Order of two Bloch levels at Γ in a simple cubic lattice with space group P4₃32

A particle in the infinite continuum has H = −∇² + V, with

V = −0.6 C₁ − 0.4 C₂
C₁ = sin(x + y) + sin(x − y) + cyclic
C₂ = sin 2x sin y + sin 2x cos z + cyclic

Lengths are in units of a/2π and energies of (2πħ/a)²/2m, for a cube of side a. Reciprocal vectors G = (h, j, l) have integer entries, and |G|² = h² + j² + l².

At Bloch vector k = (0, 0, 0), sector A is even under (x, y, z) → (−x + 3π/2, z + π/2, y + 3π/2), and odd under (−x + π, −y, z + π). Sector B is odd under (−x + π, −y, z + π) and (z + 3π/2, −y + 3π/2, x + π/2). Bound their lowest levels, E_A and E_B, and Δ = E_B − E_A. “+ cyclic” adds the two images, under x → y → z → x, of all the terms before it in its sum.

Bounds are rounded outwards (lower ones down, upper ones up), and each term in a sum's upper bound is rounded up. Percentages and bounds on Δ come from the printed numbers.

Term by term V ≥ −(0.6×6 + 0.4×6) = −6, and subdividing the cell proves V ≥ v = −3.5.

Sector A has symmetrized waves of kinetic energy 1, 2, 2, …, of which 13 are needed.

function | kinetic energy t | mean square
f₁ = sin y + cos z | 1 | 1
f₂ = cos x cos y + sin x sin z | 2 | 1/2
f₃ = cos y sin z | 2 | 1/4
f₄ = cos x sin y sin z + sin x cos y cos z | 3 | 1/4
f₅ = sin 2x | 4 | 1/2
f₆ = sin x sin 2y + cos x sin 2z | 5 | 1/2
f₇ = cos 2y cos z − sin y cos 2z | 5 | 1/2
f₈ = sin 2x sin y cos z | 6 | 1/8
f₉ = cos x sin 2y cos z + sin x sin y sin 2z | 6 | 1/4
f₁₀ = sin 2x cos 2y − sin 2x cos 2z | 8 | 1/2
f₁₁ = sin 2y sin 2z | 8 | 1/4
f₁₂ = cos x cos 3y − sin x sin 3z | 10 | 1/2
f₁₃ = cos 3y sin z − cos y sin 3z | 10 | 1/2

C₁f₁ = f₁ + 2 f₄ + f₆ − f₇
C₂f₁ = (1/2) f₂ + f₃ + f₅ + 2 f₈ + f₉ − (1/2) f₁₀ + f₁₁ − (1/2) f₁₂ − (1/2) f₁₃
Vf₁ = −0.6 f₁ − 0.2 f₂ − 0.4 f₃ − 1.2 f₄ − 0.4 f₅ − 0.6 f₆ + 0.6 f₇ − 0.8 f₈ − 0.4 f₉ + 0.2 f₁₀ − 0.4 f₁₁ + 0.2 f₁₂ + 0.2 f₁₃

So f₁ has energy θ = 1 − 0.6 = 0.4, and squared couplings (after normalization) w₂ = 0.2²/2 = 0.02, w₃ = 0.4²/4 = 0.04, w₄ = 1.2²/4 = 0.36, w₅ = 0.4²/2 = 0.08, w₆ = 0.6²/2 = 0.18, w₇ = 0.6²/2 = 0.18, w₈ = 0.8²/8 = 0.08, w₉ = 0.4²/4 = 0.04, w₁₀ = 0.2²/2 = 0.02, w₁₁ = 0.4²/4 = 0.04, w₁₂ = 0.2²/2 = 0.02 and w₁₃ = 0.2²/2 = 0.02. Orthogonal to f₁, H ≥ t + v ≥ 2 − 3.5 = −1.5. By the Schur complement, any E below −1.5 with Σ w/(t + v − E) ≤ θ − E is a lower bound. At E = −1.55 the sum is 0.06/0.05 + 0.36/1.05 + 0.08/2.05 + 0.36/3.05 + 0.12/4.05 + 0.06/6.05 + 0.04/8.05 ≤ 1.200 + 0.343 + 0.040 + 0.119 + 0.030 + 0.010 + 0.005 = 1.747, and θ − E = 1.95, so E_A ≥ −1.55. Temple's inequality gives nothing from f₁, since −1.5, the bound on the sector's second level, doesn't exceed θ. V averages 0 in f₄, so f₁ + u f₄ has energy (0.4 − 0.6 u + 0.75 u²)/(1 + 0.25 u²), and u = 0.44 gives E_A ≤ 0.27.

Sector B starts at t = 1, 2, 3, …, of which nine are needed.

function | t | mean square
g₁ = cos x − sin z | 1 | 1
g₂ = sin x sin y − cos y cos z | 2 | 1/2
g₃ = cos x sin y cos z − sin x cos y sin z | 3 | 1/4
g₄ = sin 2x cos y − sin y sin 2z | 5 | 1/2
g₅ = cos 2x sin z + cos x cos 2z | 5 | 1/2
g₆ = sin 2x sin y sin z − cos x cos y sin 2z | 6 | 1/4
g₇ = cos 2x sin 2y + sin 2y cos 2z | 8 | 1/2
g₈ = sin 3x sin y + cos y cos 3z | 10 | 1/2
g₉ = sin 3x cos z + sin x cos 3z | 10 | 1/2

C₁g₁ = −g₁ + 2 g₃ + g₄ + g₅
C₂g₁ = (1/2) g₂ − g₆ + (1/2) g₇ + (1/2) g₈ + (1/2) g₉
Vg₁ = 0.6 g₁ − 0.2 g₂ − 1.2 g₃ − 0.6 g₄ − 0.6 g₅ + 0.4 g₆ − 0.2 g₇ − 0.2 g₈ − 0.2 g₉

Here θ = 1 + 0.6 = 1.6, and w₂ = 0.2²/2 = 0.02, w₃ = 1.2²/4 = 0.36, w₄ = 0.6²/2 = 0.18, w₅ = 0.6²/2 = 0.18, w₆ = 0.4²/4 = 0.04, w₇ = 0.2²/2 = 0.02, w₈ = 0.2²/2 = 0.02 and w₉ = 0.2²/2 = 0.02. E must stay below 2 − 3.5 = −1.5. At E = −1.51 the sum is 0.02/0.01 + 0.36/1.01 + 0.36/3.01 + 0.04/4.01 + 0.02/6.01 + 0.04/8.01 ≤ 2.000 + 0.357 + 0.120 + 0.010 + 0.004 + 0.005 = 2.496, and θ − E = 3.11, so E_B ≥ −1.51. Temple fails, as −1.5 ≤ θ. V averages 0 in g₃, so g₁ + u g₃ has energy (1.6 − 0.6 u + 0.75 u²)/(1 + 0.25 u²), and u = 0.74 gives E_B ≤ 1.38.

So far −1.78 ≤ Δ ≤ 2.93, which leaves the order open. Now let P project on a sector's n functions of least kinetic energy, listed above or not. Ritz's upper bound ignores the rest. Schur's lower bound keeps the couplings to them, but lowers V to −3.5 among them. Aronszajn's lowers W = V + 3.5 ≥ 0 to WP(PWP)⁻¹PW, and also bounds the second level, which Temple's inequality needs.

sector | n | Ritz (upper) | Schur | Aronszajn | Temple | (upper − best lower)/splitting | time
A | 1 | 0.40 | −1.55 | −1.52 | no bound | 151% | 3 ms
A | 3 | 0.33 | −0.99 | −0.79 | no bound | 88% | 2 ms
A | 8 | 0.05 | −0.12 | −0.10 | −0.52 | 12% | 4 ms
A | 20 | −0.0376 | −0.0445 | −0.0440 | −0.0933 | 0.50% | 7 ms
A | 44 | −0.04260 | −0.04282 | −0.04281 | −0.04581 | 0.017% | 11 ms
A | 102 | −0.04278238 | −0.04278279 | −0.04278278 | −0.04279413 | 3.1×10⁻⁵% | 31 ms
B | 1 | 1.60 | −1.51 | −1.51 | no bound | 245% | 5 ms
B | 3 | 1.36 | 0.78 | 0.84 | no bound | 41% | 4 ms
B | 9 | 1.249 | 1.215 | 1.217 | 0.968 | 2.5% | 6 ms
B | 20 | 1.2300 | 1.2272 | 1.2273 | 1.1871 | 0.21% | 7 ms
B | 44 | 1.22796 | 1.22785 | 1.22785 | 1.22513 | 0.0087% | 11 ms
B | 98 | 1.22787104 | 1.22787082 | 1.22787082 | 1.22786021 | 1.7×10⁻⁵% | 29 ms

Hence 1.27065320 ≤ Δ ≤ 1.27065382, and A is lower. Among all the levels at this k (uncertified), E_A is shared by bands 2 to 4 and E_B is shared by bands 8 to 10.

First-order perturbation theory gives Δ = 1.2. Second order gives 0.4 − 0.06/1 − 0.36/2 − 0.08/3 − 0.36/4 − 0.12/5 − 0.06/7 − 0.04/9 ≈ 0.0063 for A, which is provably too high, by about 3.9% of |Δ|. For B it gives 1.6 − 0.02/1 − 0.36/2 − 0.36/4 − 0.04/5 − 0.02/7 − 0.04/9 ≈ 1.2947, which is provably too high, by about 5.3% of |Δ|.

Against E_B ≈ 1.2279, at n = 9 the Ritz value, 1.2490, is 0.0211 too high and the Schur bound, 1.2159, is 0.0120 too low. The omitted part of the state has mean kinetic energy 9.7 and mean potential −1.0 (uncertified), where the bound assumes −3.5. Giving every omitted function the least of their kinetic energies, 8, makes the Schur bound 1.1978, which multiplies its error by 2.5. Using the floor −6 instead makes the Schur bound 1.1637, which multiplies its error by 5.4.